Weighted clusters for the spin-1 bilinear-biquadratic model on the pyrochlore lattice, J = −1, b = 1.5

Spins 1 sit on the infinite pyrochlore lattice (corner-sharing tetrahedra). Its 3D cell has four sites (A1 to A4), and A2(0,0,−1) is A2 shifted by (0,0,−1) cells. Each cell's twelve bonds are equivalent, with J = −1: A1–A2, A1–A2(0,0,−1), A1–A3, A1–A3(1,0,0), A1–A4, A1–A4(0,1,0), A2–A3, A2–A3(1,0,1), A2–A4, A2–A4(0,1,1), A3–A4, A3–A4(−1,1,0).
H = Σ J [Sᵢ·Sⱼ + b (Sᵢ·Sⱼ)²] counts each bond once, with b = 1.5 and ħ = 1. Bound the ground-state energy per site, e.

Bounds are rounded outwards (lower ones down, upper ones up), and a tiny safety margin can shift even round values. Gaps and percentages come from the printed numbers.

Let c be the mean of ⟨S·S⟩ over the bonds and q that of ⟨(S·S)²⟩ over the bonds. Then e = −3c − 4.5 q. One bond has S·S = −2, −1, 1 at total spin 0, 1, 2, with levels −4, −0.5, −2.5. Term by term, e ≥ −3 × 4 = −12.0000.

Any state bounds e from above. These repeat a unit along the given cell vectors, perhaps with commuting or disjoint gates on top, so that interval arithmetic can evaluate them on the infinite lattice.
optimized unit | repeated by | e ≤
four unentangled spins | (1,0,0) (0,1,0) (0,0,1) | −9 + 10⁻⁶
two 10-site clusters | (1,0,0) (1,−2,1) (0,1,2) | −9.0791
two 10-site clusters joined by five 3-site gates | (1,0,0) (1,−2,1) (0,1,2) | −9.1131

For Anderson's cluster bound, spread one cell's total couplings, −12 for c and −18 for q, over the matching terms in a cluster, to make an operator W. Averaged over its symmetry copies, ⟨W⟩ = 4e in the ground state, so e ≥ λ/4 for its lowest eigenvalue λ. The weights can be tuned, and other terms added with weights that cancel over equivalent places, since neither changes that average. These are six of 30 clusters tried with tuned weights, each the best trade-off of bound and simplicity in its size range, except III, picked as a weaker contrast:
I, a triangle: A1, A2, A4
II, A1 with four of its six neighbours: A1, A2(0,0,−1), A3(1,0,0), A4(0,1,0), A2
III, a hexagon: A1, A2, A3(1,0,1), A1(1,0,1), A2(1,0,0), A3(1,0,0)
IV, A1 with its six neighbours: A1, A2, A3, A4, A2(0,0,−1), A3(1,0,0), A4(0,1,0)
V, a bond with six of its eight neighbours: A1, A2, A3, A4, A3(1,0,0), A4(0,1,0), A3(1,0,1), A4(0,1,1)
VI, a bond with its eight neighbours: A1, A2, A3, A4, A1(0,0,1), A2(0,0,−1), A3(1,0,0), A4(0,1,0), A3(1,0,1), A4(0,1,1)

The table has certified lower bounds on e, with the number of free weights in brackets. The gap is from a row's best bound to the best trial state's energy, relative to 3.1131, that state's depth below the infinite-temperature energy −6.
cluster | sites | bonds | equal weights | tuned weights | added pair terms | added four-site terms | gap | seconds
I | 3 | 3 | −10.0001 | none free | none free | not run | 28% | <0.1
II | 5 | 7 | −9.6930 | −9.6146 (8) | none free | −9.6146 (9) | 16% | 0.2
III | 6 | 6 | −9.9270 | none free | none free | none free | 26% | 0.1
IV | 7 | 12 | −9.5621 | −9.4444 (2) | none free | none free | 11% | 0.5
V | 8 | 12 | −9.6345 | −9.4557 (8) | −9.4554 (10) | −9.4552 (21) | 11% | 3
VI | 10 | 18 | −9.5345 | −9.3607 (12) | −9.3334 (18) | not run | 7.1% | 39
On VI, tuned weights close 41% of the gap from −9.5345 and added pair terms 6.5%. The 5 sites of II beat the 6 of III by 0.3124.

Number the sites of VI from 1 to 10. Each row's terms share its weight evenly.
for | terms | equal weight | mean in a ground state of that W | tuned weight
c | 1–2 | −2/3 | −0.162 | −14.04
c | 1–3, 1–4, 2–3, 2–4 | −8/3 | −0.283 | 0.73
c | 1–6, 2–5 | −4/3 | −0.367 | −0.08
c | 1–7, 1–8, 2–9, 2–10 | −8/3 | −0.367 | −0.17
c | 3–4 | −2/3 | −0.700 | 0.21
c | 5–9, 5–10, 6–7, 6–8 | −8/3 | −0.584 | 0.89
c | 7–8, 9–10 | −4/3 | −0.584 | 0.46
q | 1–2 | −1 | 2.060 | −14.75
q | 1–3, 1–4, 2–3, 2–4 | −4 | 2.238 | −0.75
q | 1–6, 2–5 | −2 | 2.343 | −1.32
q | 1–7, 1–8, 2–9, 2–10 | −4 | 2.343 | −2.64
q | 3–4 | −1 | 2.700 | 0.19
q | 5–9, 5–10, 6–7, 6–8 | −4 | 2.584 | 0.84
q | 7–8, 9–10 | −2 | 2.584 | 0.43
Equal weights let q be 2.060 on 1–2 but 2.700 on the equivalent 3–4. Tuning gives these two terms the weights −15 and 0.19, and both means become 2.253 in a mixture of the tuned W's lowest states. For total Sᶻ = 0, 1, 2, 3, 4, W's lowest levels are −37.4535, −37.4418, −37.4418, −37.4205, −37.4015, and no other sector goes below the least of them. With these rounded weights, interval Cholesky factorization proves W ≥ −37.4536, so e ≥ −9.3634. The table's −9.3607 comes from a separate certificate, with the weights tuned to seven decimals.

The best lower bound is the table's entry for VI with added pair terms, whose certificate isn't printed. So −9.3334 ≤ e ≤ −9.1131, which is 0.1131 to 0.3334 below the unentangled state's −9.
uncertified mean | optimum of cluster VI | best trial state | difference × coefficient in e
c | −0.2222 | −0.1378 | −0.2532
q | 2.2222 | 2.1170 | 0.4734
The last column adds up to 0.2202, which differs from cluster VI's gap of 0.2203 owing to rounding.

Retuning cluster IV, without added terms, at other values of b gives these bounds, beside its uncertified means:
b | e ≥ | c | q
0 | −3.0001 | 1.00 | 1.00
0.5 | −4.5001 | 1.00 | 1.00
1 | −6.0001 | 0.26 | 1.74
2 | −12.9046 | −0.32 | 2.31
2.5 | −16.3710 | −0.32 | 2.31
3.5 | −23.3115 | −0.33 | 2.31
Used as a trial state at another b, the original ground state has energy e + (−3q)(b − 1.5), which can't be below that row's bound. Since e ≤ −9.1131, b = 3.5 gives q ≤ (−23.3115 + 9.1131)/(−6) ≤ 2.367 and b = 1 gives q ≥ (−6.0001 + 9.1131)/1.5 ≥ 2.075.